Ground state of a quantum tree with five Dirichlet ends

The wires are AB, CD, CF, DG, GI, EO of length 1; AC, DE, GH, HJ, AO, DO, EO, HO of length 2. On each, the Hamiltonian is −d²/dx². At an end marked O, ψ = 0. At the vertices A to J, ψ is continuous and its outgoing slopes add up to zero. Bound the lowest level λ₁.

Bounds are rounded outwards (lower ones down, upper ones up), and the tabulated energies are rounded up. Gaps come from the printed bounds.

The total length is 22, and cutting AB, CF, GI or HJ would isolate a part from O, so rearrangement onto an interval with one free end gives λ₁ ≥ π²/1936 ≥ 0.00509.

The torsion function w solves −w″ = 1. Its vertex values, named after the vertices, obey Σ(own − neighbour's)/ℓ = Σℓ/2, summed over a vertex's wires, of lengths ℓ:

4A − 2B − C = 5
−2A + 2B = 1
−A + 5C − 2D − 2F = 4
−2C + 6D − E − 2G = 6
−D + 4E = 5
−2C + 2F = 1
−2D + 5G − H − 2I = 4
−G + 3H − J = 6
−2G + 2I = 1
−H + J = 2

So (A, B, C, D, E, F, G, H, I, J) = (1338, 1423, 1656, 1390, 560, 1741, 1724, 1542, 1809, 1882)/170.

wire | ℓ | w, with x from the first end | maximum | ∫w | ∫w²
AB | 1 | 669/85 + x − x²/2 | 8.371 at B | 8.204 | 67.3
AC | 2 | 669/85 + 329x/170 − x²/2 | 9.743 at x = 329/170 | 18.278 | 167.7
CD | 1 | 828/85 − 181x/170 − x²/2 | 9.741 at C | 9.042 | 82.0
CF | 1 | 828/85 + x − x²/2 | 10.24 at F | 10.075 | 101.5
DE | 2 | 139/17 − 49x/34 − x²/2 | 139/17 at D | 12.137 | 77.7
DG | 1 | 139/17 + 419x/170 − x²/2 | 10.14 at G | 9.242 | 85.7
GH | 2 | 862/85 + 79x/170 − x²/2 | 10.25 at x = 79/170 | 19.878 | 197.8
GI | 1 | 862/85 + x − x²/2 | 10.64 at I | 10.475 | 109.7
HJ | 2 | 771/85 + 2x − x²/2 | 11.071 at J | 20.808 | 217.2
AO | 2 | 669/85 − 499x/170 − x²/2 | 7.871 at A | 8.537 | 46.8
DO | 2 | 139/17 − 105x/34 − x²/2 | 139/17 at D | 8.843 | 50.3
EO | 2 | 56/17 − 11x/17 − x²/2 | 56/17 at E | 3.961 | 9.7
EO | 1 | 56/17 − 95x/34 − x²/2 | 56/17 at E | 1.730 | 3.9
HO | 2 | 771/85 − 601x/170 − x²/2 | 9.071 at H | 9.737 | 61.2

For a positive function, the least value of −w″/w is a lower bound (Barta), so λ₁ ≥ 1/max w ≥ 0.09032. As a trial state, w gives λ₁ ≤ ∫w/∫w² ≈ 150.95/1278.5, at most 0.1181.

Grounding one more vertex (ψ = 0 there) gives a lowest level of at most λ₂. The new torsion function peaks at 10.33 for A, 10.62 for B, 9.193 for C, 39/5 for D, 53/5 for E, 9.954 for F, 6.416 for G, 8.524 for H, 8.061 for I and 9.406 for J. With G grounded it has A = 491/83, B = 1065/166, C = 484/83, D = 273/83, E = 172/83, F = 1051/166, H = 4, I = 1/2, J = 6 and peaks at B, so Barta gives λ₂ ≥ 0.155.

With more digits, the energy of w is 150.948/1278.51 ≈ 0.118066, and its variance is 22/1278.51 − 0.118066² ≈ 0.003268. Temple's bound is 0.118066 − 0.003268/(0.155 − 0.118066), so λ₁ ≥ 0.0295, no better than Barta's 0.09032. Each further step solves −v″ = w and replaces w by v. The table gives its energy and variance, and Temple's bound both with λ₂ ≥ 0.155 and with λ₂ ≥ 0.208, which an exact count of levels proves.

step | upper | variance | lower, with 0.155 | with 0.208 | smaller gap/upper | time so far
1 | 0.1181 | 0.003268 | 0.0295 | 0.0817 | 31% | <1 ms
2 | 0.11544 | 4.77×10⁻⁵ | 0.11423 | 0.11492 | 0.45% | 2 ms
3 | 0.1152346 | 7.5×10⁻⁶ | 0.115045 | 0.115153 | 0.071% | 4 ms
4 | 0.115182 | 2.16×10⁻⁶ | 0.115127 | 0.115158 | 0.021% | 6 ms